First hole band in a continuum model of twisted bilayer WSe₂ at 2.5°, with a 2 meV bias

Take a moiré period of 7.6 nm and a mass of 0.43 mₑ, rounded so that a wave p = (h, j), in reciprocal vectors 60° apart, costs 81|p|² = 81(h² + hj + j²) meV. Summing over g = (1, 0), (−1, 1), (0, −1), and with illustrative couplings, one valley's holes see −10 Σ cos(g·r + 75°) + 1 in layer 1 and −10 Σ cos(g·r − 75°) − 1 in layer 2. Tunnelling out of layer 2 multiplies by −9 Σ exp(iq·r), over q = (−1/3, −1/3), (2/3, −1/3), (−1/3, 2/3). Bloch vector k has p = k + G + K in layer 1 and k + G − K in layer 2, with K = (1/3, 1/3). G is any reciprocal vector. With bands E₁(k) ≤ E₂(k) ≤ …, bound the first one's width W and the gap Δ = min E₂ − max E₁, and test whether the band is topological.

Bounds not marked as approximate are rounded outwards (lower ones down, upper ones up), scaled squared distances up and margins down. Percentages and bounds on W and Δ come from the printed numbers.

The potential is at least −22.3 and the tunnelling at most 27 in norm, so H ≥ 81|p|² − 49.3. Using that on the waves beyond a cutoff, in the Schur complement, gives a lower matrix to set against Ritz's. At Γ and ±K, combine each wave with its turns by 120°, which takes (1, 0) to (−1, 1), and by 240°, weighted by 1, ωᵐ and ω²ᵐ, with ω = exp(2πi/3). H conserves this rotation index m, and the waves with |p|² ≤ 1/3 give these small matrices:

k | m | layer: diagonal entry | size of coupling | lowest level ≤ | with more waves
Γ | 0 | 1: 27 + 1 − 10 cos 75° ≈ 25.41; 2: 27 − 1 − 10 cos 75° ≈ 23.41 | 18 | 6.4 | [4.8, 4.9]
Γ | 1 | 1: 27 + 1 − 10 cos 195° ≈ 37.66; 2: 27 − 1 − 10 cos 195° ≈ 35.66 | 9 | 27.7 | [23.2, 23.3]
Γ | 2 | 1: 27 + 1 − 10 cos 315° ≈ 20.93; 2: 27 − 1 − 10 cos 315° ≈ 18.93 | 9 | 10.9 | [10.5, 10.6]
K | 0 | 1: 27 + 1 − 10 cos 75° ≈ 25.41; 2: −1 | 9√3 | −8.2 | [−10.2, −10.1]
K | 1 | 1: 27 + 1 − 10 cos 315° ≈ 20.93 | – | 21.0 | [17.7, 17.8]
K | 2 | 1: 27 + 1 − 10 cos 195° ≈ 37.66 | – | 37.7 | [31.8, 31.9]
−K | 0 | 1: 1; 2: 27 − 1 − 10 cos 75° ≈ 23.41 | 9√3 | −6.9 | [−9.0, −8.9]
−K | 1 | 2: 27 − 1 − 10 cos 315° ≈ 18.93 | – | 19.0 | [15.8, 15.9]
−K | 2 | 2: 27 − 1 − 10 cos 195° ≈ 35.66 | – | 35.7 | [30.1, 30.2]

In the whole zone |k| ≤ 1/√3, and one lower matrix serves for all levels below 19 if the omitted waves lie higher:

waves | omitted waves at least | upper − lower for E₁ and E₂ at the corners
24 | 81(√(13/3) − 1/√3)² − 49.3 ≈ 134 | up to about 0.17
42 | 81(√(19/3) − 1/√3)² − 49.3 ≈ 255 | up to about 0.0013

The rotations and a mirror with complex conjugation leave 1/6 of the zone, a triangle with corners Γ = (0, 0), K′ = (2/3, −1/3) and K = (1/3, 1/3) (K′ is equivalent to −K). Cut it into cells, and let μ ≤ E₁ be the lower matrix's least eigenvalue. For any point c, μ − 81|k − c|² is concave in k, so its least value at the corners bounds the whole cell. With rounded entries, four triangles give E₁ ≥ −13.0:

corners | μ there | c | 81 × squared distance to c | least difference
Γ, (1/3, −1/6), (1/6, 1/6) | 4.8, −4.7, −5.5 | (0.24, 0.02) | 5.1, 2.2, 1.4 | −6.9
(1/6, 1/6), (1/3, −1/6), K | −5.5, −4.7, −10.2 | (0.33, 0.15) | 2.0, 8.1, 2.8 | −13.0
(1/3, −1/6), (1/2, 0), K | −4.7, −7.8, −10.2 | (0.33, 0.15) | 8.1, 2.1, 2.8 | −13.0
(1/3, −1/6), K′, (1/2, 0) | −4.7, −9.0, −7.8 | (0.6, −0.2) | 5.2, 1.1, 2.5 | −10.3

From above, freeze each cell's lowest state at its centre. Its energy is convex in k, so the corners prove E₁ ≤ 7.5:

corners | frozen state's energy there
Γ, (1/6, −1/12), (1/6, 1/6) | 7.5, 2.7, −2.9
(1/6, −1/12), (1/3, −1/6), (1/6, 1/6) | 1.5, −2.5, −0.9
(1/6, 1/6), (1/3, −1/6), K | −4.9, 3.4, −7.6
(1/3, −1/6), K′, K | −2.5, −3.2, 2.3

E₂ is bounded from below like E₁, after adding to the lower matrix a large multiple of the projector on the centre's lowest state, which has rank one. Conversely, E₁ ≤ −10.131 at K, E₁ ≥ 4.829 at Γ and E₂ ≤ 9.261 at about (0.508, −0.016), found by the bisection below, so Δ ≤ 4.432 and W ≥ 14.960. The slack is the distance to that, as a share of it. Now bisect the worst cell repeatedly, each half keeping its parent's bound if that is better. Here the corner values and distances aren't rounded.

triangles, at most | min E₁ ≥ | max E₁ ≤ | min E₂ ≥ | W ≤ | slack | time
4 | −12.9 | 7.5 | 5.7 | 20.4 | 36% | 0.1 s
16 | −10.142 | 4.832 | 8.801 | 14.974 | 0.094% | 0.5 s
64 | −10.142 | 4.832 | 9.259 | 14.974 | 0.094% | 1.1 s

So 14.960 ≤ W ≤ 14.974 and 4.427 ≤ Δ ≤ 4.432 meV. The band is isolated, with Δ/W ≥ 0.29, and has m = 0, 0 and 0 at Γ, K and −K. Up to sign, their sum is the Chern number modulo 3, so that is a multiple of 3, perhaps zero.

As the tunnelling varies from its 9 meV, these are the lowest state's m and the least margin by which it lies below the next:

tunnelling | Γ | K | −K
2 | 2, by 2.7 | 0, by 23 | 0, by 19
5 | 0, by 0.98 | 0, by 24 | 0, by 21
12 | 0, by 9.1 | 0, by 30 | 0, by 28
30 | 0, by 28 | 0, by 47 | 0, by 46

So bands 1 and 2 touch at Γ between 2 and 5.